Sums of squares for the gap of a spin-1 chain with a polarized valence bond

On an infinite chain with the spin-1 states |+⟩, |0⟩, |−⟩, Ω has amplitudes ⋯A(s₁)A(s₂)⋯, where
A(+) = [[0,2], [0,0]]
A(0) = [[1,0], [0,3]]
A(−) = [[0,0], [−1,0]]
In H = Σhᵢ, each h projects 2 adjacent sites on the kernel of their density matrix in Ω. Bound the bulk gap Δ.

All bounds are rounded outwards (lower ones down, upper ones up). The percentage width comes from the printed bounds, as does the percentage after “at least”, which is rounded down.

The entries of A(s₁)A(s₂) give the 2-site states that occur in Ω:
(1,1): −2|+−⟩ + |00⟩
(1,2): 6|+0⟩ + 2|0+⟩
(2,1): −3|0−⟩ − |−0⟩
(2,2): 9|00⟩ − 2|−+⟩
They span 4 of 9 dimensions. Products of length 2 span all 2×2 matrices and 3 sites have exactly 4 zero-energy states. So on any longer stretch those differ only by their end indices, and Ω is the infinite chain's only one. The range of h, split into the parts P that it does not mix, is the orthogonal complement, spanned by these orthogonal vectors (squared norms in brackets):
P₁: φ₁ = |++⟩ (1)
P₂: φ₂ = |−−⟩ (1)
P₃: φ₃ = |+0⟩ − 3|0+⟩ (10)
P₄: φ₄ = |+−⟩ + 2|00⟩ + 9|−+⟩ (86)
P₅: φ₅ = |0−⟩ − 3|−0⟩ (10)

The transfer map E(X) = ΣA(s)XA(s)ᵀ is [[1,4], [1,9]] on X₁₁,X₂₂ and 3 on X₁₂ (likewise transposed). From (x − 3)²(x² − 10x + 5) = 0 its top eigenvalue is λ = 5 + 2√5, with left eigenvector L = diag(1, 8.472) and right R = diag(1, 2.118). The next in modulus is 3, so the correlation length is 0.870.

Upper bound. Superpose, with phases zˣ = e^(ikx), the states in which site x has B in place of A, where B(+) = 0, B(0) = e₁₂, B(−) = −e₂₂ in matrix units eᵢⱼ. A term of H feels only the copies with B under it, and each φ with N ≠ 0 contributes (from unrounded λ, L and R, here and below):
φ | N = ⟨φ|BA + zAB⟩ | tr(N†LNR)/‖φ‖²
φ₂ | e₂₁ | 8.4721
φ₄ | 6e₁₂ | 0.88662
φ₅ | −e₁₁ + 9e₂₂ | 145.45
The sum 154.81, over λ²tr(LR) = 1699.7, is the energy per site: 0.09108 at k = 0. Copies 0,1,2,3 sites apart overlap by 0.112, 0.0354, 0.0112, 0.00355, and the Fourier sum of all overlaps is the squared norm per site, 0.2155. So Δ ≤ 0.423. The single mode Σₓe^(ikx)(Oₓ − ⟨O⟩)Ω with O = |+⟩⟨0| and k = 0 gives 0.454. Optimizing B on 1, 2, 3, 4, 5 sites (8, 24, 72, 216, 648 parameters, 2 s) gives Δ ≤ 0.4228, 0.42166, 0.421595, 0.421592, 0.421591 at k = 0.

A short certificate, checked exactly, is M = {h₁,h₂} + 0.3h₁ + 0.31h₂ ≥ 0, with h² = h. The anticommutators have total weight 1 at distance 1, as in H², and farther terms commute and have products ≥ 0. So the translates of M add up to at most H² − 0.39H, and Δ ≥ 0.39.

Lower bounds. Let εₘ be the least nonzero level of m consecutive terms with open ends. Terms more than 1 apart commute, so their products are ≥ 0, and ‖h‖ ≤ 1. Squaring the block and adding its translates, as Knabe did, then gives Δ ≥ (mεₘ − 1)/(m − 1). More flexibly, a semidefinite program makes Σᵢⱼhᵢhⱼ/(m − |i − j|) − γΣhᵢ/m + Y⊗1 − 1⊗Y ≥ 0 on the block, where Y acts on the excited states of m − 1 terms, within each class of strings that they connect. Over all translates Y cancels and only distant products are missing, so H² ≥ γH and Δ ≥ γ.
m | largest matrix | εₘ ≥ | Knabe | unknowns in Y | γ | seconds
2 | 7 | 7/10 | 2/5 | 5 | 0.400 | 0.04
3 | 19 | 0.5823 | 0.373 | 59 | 0.4187 | 0.07
4 | 51 | 0.5260 | 0.368 | 525 | 0.42110 | 0.3
5 | 141 | 0.4949 | 0.368 | 4407 | 0.421502 | 21
6 | 393 | 0.4759 | 0.371 | – | not run | 0.4

What mattered at m = 4. Each version of that inequality is limited by a worst block state (uncertified), whose products at distance 0, 1, … add up to about the best γ, in units of its energy. With Y = 0 it has 14, 36, 36, 14% of its energy on successive terms (averaged over degenerate states), whereas Y forces equal shares.
version | % of its energy in the leading parts of h | products by distance | γ
Y = 0 | P₃: 40, P₅: 40, P₁: 10, P₂: 10, the rest: <1 | 1.000, −0.633, 0.003, ≈0 | 0.369
no products beyond distance 1 | P₃: 46, P₅: 46, P₁: 3, P₂: 3, the rest: 2 | 1.000, −0.588 | 0.4122
full | P₃: 46.7, P₅: 46.7, P₁: 2.9, P₂: 2.9, the rest: 0.8 | 1.000, −0.582, 0.003, 0.0002 | 0.42110
The best trial state puts 3, 3, 47, <1, 47% of its energy in P₁, P₂, P₃, P₄, P₅ (averaged over 2 degenerate ones).

So 0.421502 ≤ Δ ≤ 0.421591, a width of 0.021% of the upper bound. The level ε₆ exceeds Δ by at least 12%. A ring of 9 sites has gap 0.421587 (uncertified).